At which order in the interaction does each density-matrix bound fail? The trimethine cyanine cation (C₃H₇N₂⁺) with C1–N1 at 1.6 Å, (8e, 8o)

The model geometry is planar C2v, with these bond lengths in Å: C1–N1, C3–N2 1.31; C1–C2, C2–C3 1.38; N1–H1, N2–H6 1.01; N1–H2, N2–H7 1.01; C1–H3, C3–H5 1.08; C2–H4 1.08. Angles: C3–C2–C1 122°, N1–C1–C2 124°, H3–C1–C2 119°, H1–N1–C1 121°, H2–N1–C1 122°. Dihedrals: C3–C2–C1–N1 180°, H1–N1–C1–C2 0°. From there C1–N1 is set to 1.6 Å, the pieces moving rigidly. H is the Coulomb Hamiltonian of 8 electrons in the 8 active orbitals of a ¹A′ CASSCF/6-31G solution, with 15 inner orbitals (14 a′, 1 a″) kept full. The orbitals listed are the canonical Hartree–Fock orbitals of this H. This finite model is defined by its integrals in double precision, and its lower bounds say nothing about the continuum.

Orbitals (Cs labels; main atomic weights):
1 (a′): σ(N2–H6); N2 2p 50%, H6 1s 35%
2 (a′): σ(C1–N1); N1 2p 45%, C1 2p 34%
3 (a″): π(C2–C3, C3–N2); N2 2p 51%, C3 2p 32%
4 (a″): π(C1–C2); C2 2p 44%, C1 2p 29%
5 (a″): π*(C1–N1, C1–C2); C1 2p 57%, C3 2p 13%
6 (a″): π*(C2–C3, C3–N2); C3 2p 40%, C2 2p 25%, non-valence 15%
7 (a′): σ*(C1–N1); C1 2p 36%, N1 2p 33%, C1 2s 17%
8 (a′): σ*(N2–H6); H6 1s 60%, N2 2p 23%

The determinant Φ with occupations |22220000⟩ lies at −226.2246 hartree. E is H's lowest singlet eigenvalue, in millihartree (mEh) from there, and −E will be called the correlation energy. Now let F be Φ's Fock operator and H(λ) = F + λ(H − F), with integrals again in double precision. E(λ) is its lowest singlet eigenvalue minus ⟨Φ|H(λ)|Φ⟩. How do the lower bounds on E(λ)/λ² depend on λ?

Energy bounds are rounded outwards (lower ones down, upper ones up). The gaps and percentages that follow come from the printed numbers.

⟨H⟩ is linear in the one- and two-electron density matrices (the moments), so its minimum under conditions that every state obeys is a lower bound, here certified in interval arithmetic. The minimizing moments are called the optimum. With annihilators a, occupations n = a†a and their total N, ⟨B†B⟩ ≥ 0 for any linear combination B of monomials aa (D), a†a† (Q) or a†a (G). For aaa (T1) or a†aa (T2), the three-electron terms cancel in ⟨B†B + BB†⟩ ≥ 0. The moments are spin-invariant, and obey the sum rules ⟨X(N − 8)⟩ = ⟨XS_z⟩ = 0 for X = 1 or a†a.

The orbital energies are −1017, −872, −739, −580, −29, 234, 278, 536 mEh. As λ → 0, E/λ² tends to the MP2 energy. In it, moving electrons i,j → a,b gives −c(x² + y² − xy)/Δ, with the repulsion integrals x = (i,a|j,b) and y = (i,b|j,a), the rise Δ in orbital energies, and c = 1, 2 or 4 orderings of the indices. The largest terms are:
2,2 → 7,7: (2,7|2,7) = 183, so −183²/2300 = −14.6
1,1 → 8,8: (1,8|1,8) = 189, so −189²/3106 = −11.5
4,4 → 5,5: (4,5|4,5) = 95, so −95²/1102 = −8.2
3,4 → 5,6: (3,5|4,6) = 45 and (3,6|4,5) = 36, so −4×(45² + 36² − 45×36)/1524 = −4.5
3,3 → 6,6: (3,6|3,6) = 84, so −84²/1946 = −3.6
1,3 → 6,8: (1,6|3,8) = 12 and (1,8|3,6) = 51, so −4×(12² + 51² − 12×51)/2526 = −3.4
4,4 → 6,6: (4,6|4,6) = 73, so −73²/1628 = −3.3
From unrounded integrals, all terms add up to −64.47 (uncertified).

Bounds on E/λ², from above by the numerically exact full-CI state Ψ, with each gap as a share of that correlation energy. Pauli caps each spin orbital at one electron, and – was not solved.
λ | weight of Φ | upper | D+Pauli | DQ | DG | DQG | DQG+T1 | DQG+T1+T2
1/32 | 0.99997 | −65.050 | −116843 (179520%) | −282 (334%) | −69.78 (7.3%) | −68.12 (4.7%) | −65.268 (0.34%) | –
1/16 | 0.99986 | −65.644 | −58945 (89695%) | −276 (320%) | −70.46 (7.3%) | −68.77 (4.8%) | −65.856 (0.32%) | –
1/8 | 0.9994 | −66.8716 | −29986 (44741%) | −264.0 (295%) | −71.85 (7.4%) | −70.15 (4.9%) | −67.081 (0.31%) | −66.8719 (0.00045%)
1/4 | 0.9975 | −69.4995 | −15502 (22205%) | −245.4 (253%) | −74.89 (7.8%) | −73.13 (5.2%) | −69.735 (0.34%) | −69.5015 (0.0029%)
1/2 | 0.9881 | −75.5986 | −8283 (10857%) | −225.3 (198%) | −82.11 (8.6%) | −80.22 (6.1%) | −75.988 (0.52%) | −75.6147 (0.021%)
1 | 0.923 | −93.1681 | −4713 (4959%) | −1312 (1308%) | −103.49 (11%) | −101.16 (8.6%) | −94.462 (1.4%) | −93.3338 (0.18%)
2 | 0.057 | −196.156 | −2834 (1345%) | −1713 (773%) | −213.14 (8.7%) | −207.30 (5.7%) | −198.79 (1.3%) | −196.843 (0.35%)
−1/2 | 0.9935 | −56.5849 | −12419 (21848%) | −477 (743%) | −60.68 (7.2%) | −59.37 (4.9%) | −57.343 (1.3%) | −56.5881 (0.0057%)
−1 | 0.979 | −50.6318 | −7166 (14053%) | −2291 (4425%) | −56.07 (11%) | −55.16 (8.9%) | −53.02 (4.7%) | −50.7538 (0.24%)
seconds at λ = 1 | – | – | 0.1 | 0.1 | 0.2 | 0.2 | 0.6 | 4.0

If a gap in E goes as λᵖ, then doubling λ multiplies the gap in E/λ² by 2ᵖ⁻².
conditions | λ | p
D+Pauli | 1/32 to 1/16 | 2 + log₂(58879.356/116777.95) = 1.0
DQ | 1/32 to 1/16 | 2 + log₂(210.356/216.95) = 2.0
DG | 1/32 to 1/16 | 2 + log₂(4.816/4.73) = 2.0
DQG | 1/32 to 1/16 | 2 + log₂(3.126/3.07) = 2.0
DQG+T1 | 1/32 to 1/16 | 2 + log₂(0.212/0.218) = 2.0
DQG+T1+T2 | 1/4 to 1/2 | 2 + log₂(0.0161/0.0020) = 5.0
To judge by these couplings: D+Pauli fails already at first order; DQ, DG, DQG and DQG+T1 get the second-order (MP2) term wrong; DQG+T1+T2 has an error that falls much faster than λ².

An eigenvalue is the least value of a condition's mean square over B with coefficients of norm 1. These are uncertified, like the moments below (– if above −10⁻⁵).
λ | 1/8 | 1/4 | 1/2 | 1 | 2 | −1/2 | −1
G at the DQ optimum | −0.0087 | −0.030 | −0.13 | −3.0 | −3.0 | −0.33 | −3.0
T1 at the DQG optimum | −0.00005 | −0.00020 | −0.0015 | −0.0084 | −0.082 | −0.00067 | −0.0033
T2 at the DQG optimum | −0.00013 | −0.00049 | −0.0033 | −0.018 | −0.12 | −0.0011 | −0.0054

At λ = 1/4, the DQ optimum violates G, for example on orbital 2 [σ(C1–N1)]. For B = a†₂↑a₂↓, B†B = (1−n₂↑)n₂↓ = n₂↓ − n₂↑n₂↓ has the rounded mean 0.000 in Ψ, but −0.002 in that optimum.

At λ = 1/4, the DQG optimum violates T1, for example on orbitals 1 [σ(N2–H6)], 2 [σ(C1–N1)] and 7 [σ*(C1–N1)]. Take B₁ = a₂↓a₂↑a₁↑ and B₂ = a₇↓a₇↑a₁↑ (braces are anticommutators).
rounded mean of | Ψ | DQG
{B₁†, B₁} = n₁↑n₂↑n₂↓ + (1−n₁↑)(1−n₂↑)(1−n₂↓) = 1 − n₁↑ − n₂↑ − n₂↓ + n₁↑n₂↑ + n₁↑n₂↓ + n₂↑n₂↓ | 0.99896 | 0.99950
{B₂†, B₂} = n₁↑n₇↑n₇↓ + (1−n₁↑)(1−n₇↑)(1−n₇↓) | 0.00089 | 0.00036
{B₁†, B₂} = [n₁↑ + (1−n₁↑)]a†₂↑a†₂↓a₇↓a₇↑ = a†₂↑a†₂↓a₇↓a₇↑ | −0.02181 | −0.02225
In the last column the cross term's size exceeds the Cauchy–Schwarz limit √(0.99950×0.00036) = 0.01897. For B = B₁ + 34B₂, ⟨B†B + BB†⟩ = 0.99950 + 1156×0.00036 − 68×0.02225 = −0.09734, against 0.54472 in Ψ.

At λ = 2, the DQ optimum violates G, for example on orbitals 1 [σ(N2–H6)], 4 [π(C1–C2)], 5 [π*(C1–N1, C1–C2)] and 8 [σ*(N2–H6)]. Take B₁ = a†₄↑a₈↓ and B₂ = a†₅↑a₁↓.
rounded mean of | Ψ | DQ
B₁†B₁ = (1−n₄↑)n₈↓ = n₈↓ − n₄↑n₈↓ | 0.061 | 0.321
B₂†B₂ = n₁↓(1−n₅↑) = n₁↓ − n₁↓n₅↑ | 0.356 | 0.121
B₁†B₂ = a†₈↓a₄↑a†₅↑a₁↓ = a†₅↑a†₈↓a₄↑a₁↓ | 0.036 | 1.272
In the last column the cross term's size exceeds the Cauchy–Schwarz limit √(0.321×0.121) = 0.197. For B = B₁ − B₂, ⟨B†B⟩ = 0.321 + 0.121 − 2×1.272 = −2.102, against 0.345 in Ψ.

At λ = 2, the DQG optimum violates T1, for example on orbitals 2 [σ(C1–N1)], 4 [π(C1–C2)] and 7 [σ*(C1–N1)]. For B = a₇↑a₄↑a₂↑, {B†, B} = n₂↑n₄↑n₇↑ + (1−n₂↑)(1−n₄↑)(1−n₇↑) = 1 − n₂↑ − n₄↑ − n₇↑ + n₂↑n₄↑ + n₂↑n₇↑ + n₄↑n₇↑ has the mean 0.022 in Ψ, but −0.028 in that optimum.

At λ = −1, the DG optimum violates Q, for example on orbitals 2 [σ(C1–N1)], 4 [π(C1–C2)], 5 [π*(C1–N1, C1–C2)] and 7 [σ*(C1–N1)]. Take B₁ = a†₇↑a†₇↓, B₂ = a†₅↑a†₅↓, B₃ = a†₄↑a†₄↓ and B₄ = a†₂↑a†₂↓.
rounded mean of | Ψ | DG
B₁†B₁ = (1−n₇↑)(1−n₇↓) = 1 − n₇↑ − n₇↓ + n₇↑n₇↓ | 0.9949 | 0.9892
B₂†B₂ = (1−n₅↑)(1−n₅↓) = 1 − n₅↑ − n₅↓ + n₅↑n₅↓ | 0.9894 | 0.9859
B₃†B₃ = (1−n₄↑)(1−n₄↓) = 1 − n₄↑ − n₄↓ + n₄↑n₄↓ | 0.0059 | 0.0077
B₄†B₄ = (1−n₂↑)(1−n₂↓) = 1 − n₂↑ − n₂↓ + n₂↑n₂↓ | 0.0035 | 0.0040
B₁†B₂ = a₇↓a₇↑a†₅↑a†₅↓ = a†₅↑a†₅↓a₇↓a₇↑ | 0.0008 | 0.0014
B₁†B₃ = a₇↓a₇↑a†₄↑a†₄↓ = a†₄↑a†₄↓a₇↓a₇↑ | 0.0053 | 0.0342
B₁†B₄ = a₇↓a₇↑a†₂↑a†₂↓ = a†₂↑a†₂↓a₇↓a₇↑ | 0.0581 | 0.0626
B₂†B₃ = a₅↓a₅↑a†₄↑a†₄↓ = a†₄↑a†₄↓a₅↓a₅↑ | 0.0654 | 0.0708
B₂†B₄ = a₅↓a₅↑a†₂↑a†₂↓ = a†₂↑a†₂↓a₅↓a₅↑ | 0.0075 | 0.0322
B₃†B₄ = a₄↓a₄↑a†₂↑a†₂↓ = a†₂↑a†₂↓a₄↓a₄↑ | 0.0009 | 0.0008
For B = B₁ + B₂ − 6B₃ − 9B₄, the last column gives ⟨B†B⟩ = 0.9892 + 0.9859 + 36×0.0077 + 81×0.0040 + 2×0.0014 − 12×0.0342 − 18×0.0626 − 12×0.0708 − 18×0.0322 + 108×0.0008 = −0.3009, against 0.5498 in Ψ.

The DQ gap is 118 times the DG gap with repulsion (λ = 1), and 412 times it with attraction (λ = −1).